Contact forces on a line: energy bounds for AAAABB with masses 1 : 2

Particles on a continuous line, at zero total momentum, have H = Σpᵢ²/2mᵢ − Σgᵢⱼ δ(xᵢ − xⱼ), with ħ = 1, masses m_A = 1 and m_B = 2, and couplings g_AA = 1, g_AB = 4 and g_BB = 1. Like particles are bosons. Bound the bottom E of the spectrum of AAAABB, and test its stability.

Bounds given as decimals are rounded outwards (lower ones down, upper ones up), and decimal values of ε down. Percentages come from the printed numbers.

Pairs. If the kinetic energy is shared out as Σaᵢⱼpᵢⱼ², with pᵢⱼ conjugate to xᵢ − xⱼ, each attractive pair contributes at least −g²/4a. With μ the reduced mass, the naive a = 1/(10μ) drops the pairs' overall motion, and Hall and Post's a = (mᵢ + mⱼ)/(2μΣm) does not. Their optimized version also mixes spectators' momenta into each pᵢⱼ (particles are numbered alphabetically). Percentages are gaps to the best upper bound, relative to its size.
The attractive pairs AA, AB and BB get a = (1/5, 3/20, 1/10) and E ≥ 6 × (−5/4) + 8 × (−80/3) − 5/2 = −670/3 (176%), or a = (1/4, 9/32, 1/4) and E ≥ 6 × (−1) + 8 × (−128/9) − 1 = −1087/9 (49%). With p₁₂ = (p₁ − p₂)/2, p₁₅ = (p₁ − p₅)/2 − (19/92)(p₂ + p₃ + p₄) − (3/23)p₆ and p₅₆ = (p₅ − p₆)/2, the shares can be a = (0.11678, 0.38385, 0.080589), rounded down, and E ≥ −99.32 (23%).

Orderings. Cut space into the orderings of the particles, and split each contact's g into shares y and y′ for the two orderings that meet there. In one ordering, give the particles numbers u that step up by y from left to right. Completing the squares |∂ᵢΨ + 2mᵢuᵢΨ|², with Σmu shifted to 0, absorbs those shares and leaves the energy ε = −2[Σmu² − (Σmu)²/Σm], so E ≥ min ε. One choice is y = g/2. Another is Barta's, 2mᵢuᵢ = −∂ᵢ ln ψ for ψ = exp(−Σκᵢⱼ|xᵢ − xⱼ|) with κ = μg, and then ε is ψ's local energy. Mirror images are counted together.
Here κ = 1/2 (AA), 8/3 (AB) and 1 (BB).
ordering | ε for y = g/2 | 2mu from ψ | its ε
AAAABB | −39 | −41/6, −35/6, −29/6, −23/6, 29/3, 35/3 | −1051/9
AAABAB | −1743/16 | −41/6, −35/6, −29/6, 13/3, 3/2, 35/3 | −827/9
AAABBA | −48 | −41/6, −35/6, −29/6, 13/3, 19/3, 41/6 | −811/9
AABAAB | −407/4 | −41/6, −35/6, −1, 1/2, 3/2, 35/3 | −683/9
AABABA | −2103/16 | −41/6, −35/6, −1, 1/2, 19/3, 41/6 | −667/9
AABBAA | −51 | −41/6, −35/6, −1, 1, 35/6, 41/6 | −731/9
ABAAAB | −1383/16 | −41/6, −19/3, −1/2, 1/2, 3/2, 35/3 | −619/9
ABAABA | −113 | −41/6, −19/3, −1/2, 1/2, 19/3, 41/6 | −67
BAAAAB | −63 | −35/3, −3/2, −1/2, 1/2, 3/2, 35/3 | −635/9
Halving is limited by AABABA, where u = (0, 1/2, 5/2, 9/2, 13/2, 17/2) and E ≥ −2[759/4 − (63/2)²/8] = −2103/16 (62%). Barta's choice is limited by AAAABB, and gives E ≥ −1051/9 (44%).

Best shares. Maximizing min ε, with y + y′ ≥ g at each contact, is a convex problem, whose solution is rounded here. The last column compares its multipliers with the orderings' probabilities in the best one-term trial state, each rounded so that they add up to 1.
ordering | y | ε | probability
AAAABB | 0.5, 0.5, 0.5, 3.43, 0.5 | −81.50 | 0.087 / 0.068
AAABAB | 0.5, 0.5, 2.74, 0.57, 1.76 | −81.32 | 0.111 / 0.097
AAABBA | 0.5, 0.5, 3.07, 0.5, 2.24 | −81.34 | 0.178 / 0.168
AABAAB | 0.5, 2.15, 1.26, 0.5, 2.02 | −81.47 | 0.116 / 0.118
AABABA | 0.5, 2.39, 0.93, 1.33, 1.98 | −81.39 | 0.192 / 0.204
AABBAA | 0.5, 2.67, 0.5, 2.67, 0.5 | −81.40 | 0.108 / 0.110
ABAAAB | 1.61, 1.85, 0.5, 0.5, 2.21 | −81.21 | 0.097 / 0.109
ABAABA | 1.79, 1.61, 0.5, 1.61, 1.79 | −81.22 | 0.083 / 0.095
BAAAAB | 2.39, 0.5, 0.5, 0.5, 2.39 | −81.38 | 0.028 / 0.031
So E ≥ −81.50, and with six decimals in y, E ≥ −81.36 (0.44%, 0.08 s).

Upper bounds. The state exp(−Σ c × gap between neighbours) is continuous if each rate c depends only on the two groups that the gap separates, and an ordering then has weight Π1/c, as does its mirror image.
Barta's ψ has c = 41/6 (A|AAABB), 35/3 (B|AAAAB), 38/3 (AA|AABB), 79/6 (AB|AAAB), 64/3 (BB|AAAA), 35/2 (AAA|ABB) and 41/3 (AAB|AAB), and the weighted mean of its ε gives E ≤ −80.39. Rates (6.9, 12, 13, 14, 20, 17, 14) give −80.44, and a sum of six such terms gives −81.00 (5.8 s).

Result. The same method bounds the fragments, whose energies are the break-up thresholds. For the whole cluster, −81.36 ≤ E ≤ −81.00. The thresholds obey E(AAABB) ≥ −54.73, E(AAAAB) ≥ −33.49, E(AABB) + E(AA) ≥ −32.58 and E(AAAB) + E(AB) ≥ −27.19, and the rest are no lower than the last, so AAAABB is stable by at least 26.